Degenerate orbitals and ferromagnetism on a graph of nine sites and 17 bonds

N electrons have the one-particle Hamiltonian T for each spin, and a repulsion U > 0 on every site. Find the lowest eigenvalue E₀ and all ground states for
  (a) T = (c₁†c₂ + c₁†c₃ + c₂†c₃ + c₂†c₄ + c₂†c₅ + c₃†c₄ + c₃†c₅ + c₄†c₅ + c₄†c₆ + c₅†c₆ + c₅†c₇ + c₅†c₈ + c₆†c₇ + c₆†c₈ + c₇†c₈ + c₇†c₉ + c₈†c₉ + h.c.); N = 2
  (b) T = (c₁†c₂ − c₁†c₃ + c₂†c₃ − c₂†c₄ + c₂†c₅ − c₃†c₄ + c₃†c₅ − c₄†c₅ − c₄†c₆ − c₅†c₆ − c₅†c₇ + c₅†c₈ + c₆†c₇ − c₆†c₈ − c₇†c₈ + c₇†c₉ − c₈†c₉ + h.c.); N = 2
  (c) T = (c₁†c₂ + 2c₁†c₃ + c₂†c₃ + 2c₂†c₄ + c₂†c₅ + 2c₃†c₄ + c₃†c₅ + 2c₄†c₅ + c₄†c₆ + c₅†c₆ + c₅†c₇ + c₅†c₈ + c₆†c₇ + c₆†c₈ + c₇†c₈ + c₇†c₉ + c₈†c₉ + h.c.) + 3c₁†c₁ + 3c₄†c₄; N = 2
  (d) T = (2c₁†c₂ + 2c₁†c₃ + c₂†c₃ − c₂†c₄ − c₂†c₅ − c₃†c₄ − c₃†c₅ + c₄†c₅ + c₄†c₆ + 2c₅†c₆ + c₅†c₇ + 2c₅†c₈ + 2c₆†c₇ + 4c₆†c₈ + 2c₇†c₈ − c₇†c₉ + c₈†c₉ + h.c.) + 3c₁†c₁ + 3c₂†c₂ + 3c₆†c₆ + 3c₈†c₈; N = 2

(a) With b = c₁ + c₂, c₁ + c₃, c₂ + c₃ + c₄ + c₅, c₄ + c₆, c₅ + c₆ + c₇ + c₈, c₇ + c₉, c₈ + c₉, Σ b†b has T's hoppings and the diagonal (2, 2, 2, 2, 2, 2, 2, 2, 2). So T = Σ b†b − 2Σ c†c, and as the squares and the repulsion are nonnegative, E₀ ≥ −2N = −4. Equality requires that no site is doubly occupied, and that all electrons are in orbitals that every b annihilates. These are spanned by
  φ₁ = (−1, 1, 1, −1, −1, 1, 0, 0, 0)
  φ₂ = (1, −1, −1, 0, 2, 0, −1, −1, 1)
Filling each with spin up reaches the bound. Sites 6 and 9 belong to one orbital each, so in a ground state each orbital has just one electron. Where two orbitals overlap, avoiding double occupancy then makes their spins symmetric (Mielke and Tasaki). Some of the overlaps link φ₁ and φ₂ at site 1, so the ground states are one multiplet of spin 1, at E₀ = −4.

(b) With b = c₁ + c₂, c₁ − c₃, c₂ + c₃ − c₄ + c₅, c₄ − c₆, c₅ − c₆ − c₇ + c₈, c₇ + c₉, c₈ − c₉, Σ b†b has T's hoppings and the diagonal (2, 2, 2, 2, 2, 2, 2, 2, 2). So T = Σ b†b − 2Σ c†c, and E₀ ≥ −2N = −4. The null orbitals are
  φ₁ = (1, −1, 1, 0, 0, 0, 0, 0, 0)
  φ₂ = (0, 0, 0, 1, 1, 1, 0, 0, 0)
Sites 3 and 6 belong to one orbital each. No two orbitals overlap. That leaves free spins 1/2 and 1/2, or 4 ground states, at E₀ = −4.

(c) With b = c₁ + c₂, 2c₁ + c₃, c₂ + c₃ + 2c₄ + c₅, c₄ + c₆, c₅ + c₆ + c₇ + c₈, c₇ + c₉, c₈ + c₉, Σ b†b has T's hoppings and the diagonal (5, 2, 2, 5, 2, 2, 2, 2, 2). So T = Σ b†b − 2Σ c†c, and E₀ ≥ −2N = −4. The null orbitals are
  φ₁ = (−1, 1, 2, −1, −1, 1, 0, 0, 0)
  φ₂ = (2, −2, −4, 0, 6, 0, −3, −3, 3)
Sites 6 and 9 belong to one orbital each. Some of the overlaps link φ₁ and φ₂ at site 1, so the ground states are one multiplet of spin 1, at E₀ = −4.

(d) With b = c₁ + 2c₂, 2c₁ + c₃, c₂ + c₃ − c₄ − c₅, c₄ + c₆, c₅ + 2c₆ + c₇ + 2c₈, c₇ − c₉, c₈ + c₉, Σ b†b has T's hoppings and the diagonal (5, 5, 2, 2, 2, 5, 2, 5, 2). So T = Σ b†b − 2Σ c†c, and E₀ ≥ −2N = −4. The null orbitals are
  φ₁ = (6, −3, −12, −5, −10, 5, 0, 0, 0)
  φ₂ = (−2, 1, 4, 0, 5, 0, 5, −5, 5)
Sites 6 and 9 belong to one orbital each. Some of the overlaps link φ₁ and φ₂ at site 1, so the ground states are one multiplet of spin 1, at E₀ = −4.